Ising model on the triangular lattice: how to share the energy among clusters

The infinite triangular lattice consists of the integer points (x, y), with metric R² = x² + xy + y². Each site has a spin σ = ±1, and H = Σ J σᵢσⱼ, counting each pair once, with couplings labelled by symmetry class.

class | R² | example | pairs per site
1 | 1 | (0,0) to (1,0) | 3
2 | 3 | (0,0) to (1,1) | 3
4 | 7 | (0,0) to (2,1) | 6

Bound the ground-state energy per site, E₀, for (J₁, J₂, J₄) = (20, 7, 3), (−4, 4, 3) and (−3, 1, 2).

Lower bounds given as decimals are rounded down. Gaps come from the printed bounds.

With spatial averages C = ⟨σᵢσⱼ⟩, the energy per site is E = 3J₁C₁ + 3J₂C₂ + 6J₄C₄. If a cluster's energy ε averages to E over its symmetry images, then E₀ ≥ min ε. Equal shares divide each coefficient by the number of such terms in the cluster. Optimized shares, from a linear program, move weight between terms that are congruent under the lattice's symmetries. Consistent marginals also allow differences of congruent products that are not in H, which average to zero too. Every bound is checked exactly on all states. The clusters need not be nested, and a site's letter also stands for its value.

sites | cluster | terms in C₁, C₂, C₄ | states up to symmetry
6 | a (0,0), b (4,0), c (1,1), d (2,1), e (1,2), f (0,4) | 3, 3, 6 | 20
8 | a (2,−1), b (1,0), c (2,0), d (−1,1), e (3,1), f (0,2), g (1,2), k (0,3) | 6, 6, 12 | 84
10 | a (1,−1), b (2,−1), c (0,0), d (1,0), e (2,0), f (0,1), g (1,1), k (2,1), l (0,2), m (1,2) | 19, 11, 6 | 312
13 | a (2,−1), b (0,0), c (1,0), d (2,0), e (3,0), f (0,1), g (1,1), k (2,1), l (−1,2), m (0,2), o (1,2), p (2,2), r (0,3) | 24, 18, 12 | 828

The 6-site cluster can be checked by hand. The table below lists its states up to symmetry and a flip of all spins, with their sums of the terms in C₁, C₂, C₄, and their energies.
For (20, 7, 3), equal shares for (C₁, C₂, C₄) are (20, 7, 3), which gives ε₁ ≥ −35.
For (−4, 4, 3), equal shares are (−4, 4, 3), which gives ε₂ ≥ −42.
For (−3, 1, 2), equal shares are (−3, 1, 2), which gives ε₃ ≥ −24.

abcdef | sums of its terms | ε₁ | ε₂ | ε₃
++++++ | 3, 3, 6 | 99 | 18 | 6
+++++− | 3, 1, 2 | 73 | −2 | −4
++++−+ | −1, 1, 2 | −7 | 14 | 8
++++−− | −1, 3, −2 | −5 | 10 | 2
+++−+− | −1, −1, 2 | −21 | 6 | 6
+++−−+ | −1, −1, −2 | −33 | −6 | −2
+++−−− | −1, 1, −2 | −19 | 2 | 0
++−−+− | −1, −3, 2 | −35 | −2 | 4
++−−−+ | 3, −3, −6 | 21 | −42 | −24
++−−−− | 3, −1, −2 | 47 | −22 | −14

For (20, 7, 3), take σ = −1 only where y ≡ 0 mod 2 (2-site cell). Its moments (C₁, C₂, C₄) are (−1/3, −1/3, −1/3), so E₀ ≤ −33. The table gives a lowest state of each cluster under equal shares, and its lower bounds. Gaps, in brackets, are relative to the ordering energy (a uniformly random configuration’s energy minus this one’s), 33. Consistent marginals gain nothing over optimized shares on these clusters. An entry “same” repeats the bound to its left.

sites | lowest state | equal | optimized
6 | ++−−+− | −35 (6.1%) | same
8 | ++−−−−++ | −33 | same
10 | ++−−−+++−− | −33.833 (2.5%) | −33
13 | ++−+−+−+−+−++ | −33 | same

So E₀ = −33. On 10 sites equal shares pick ++−−−+++−−, which, averaged over the cluster's symmetries, gives ⟨bg⟩ = 0 but ⟨bc⟩ = −1, although these are congruent.

For (−4, 4, 3), take σ = −1 only where y ≡ 0, 1 mod 4 (4-site cell). Its moments are (1/3, −1/3, −1/3), so E₀ ≤ −14. Gaps, in brackets, are relative to the ordering energy, 14. Consistent marginals gain nothing over optimized shares on these clusters.

sites | lowest state | equal | optimized
6 | ++−−−+ | −42 (200%) | same
8 | +++++−−− | −22 (57%) | same
10 | +++++−−−−− | −26.957 (93%) | −15 (7.1%)
13 | ++++++−−+−−−− | −55/3 (31%) | −15 (7.1%)

So −15 ≤ E₀ ≤ −14.

For (−3, 1, 2), take σ = −1 only where y ≡ 0, 1, 2 mod 6 (6-site cell). Its moments are (5/9, 1/9, −1/3), so E₀ ≤ −26/3. Gaps, in brackets, are relative to the ordering energy, 26/3. Consistent marginals gain nothing over optimized shares on these clusters.

sites | lowest state | equal | optimized
6 | ++−−−+ | −24 (177%) | same
8 | +++++−−− | −14 (62%) | same
10 | +++++−−−−− | −17.082 (97%) | −21/2 (21%)
13 | ++++++++−−−−− | −25/2 (44%) | −21/2 (21%)

So −21/2 ≤ E₀ ≤ −26/3. On 10 sites equal shares pick +++++−−−−−, which gives ⟨ae⟩ = 0 but ⟨bc⟩ = 1.

The linear programs for the two largest clusters took 0.2 s on 10 sites and 0.3 s on 13 sites.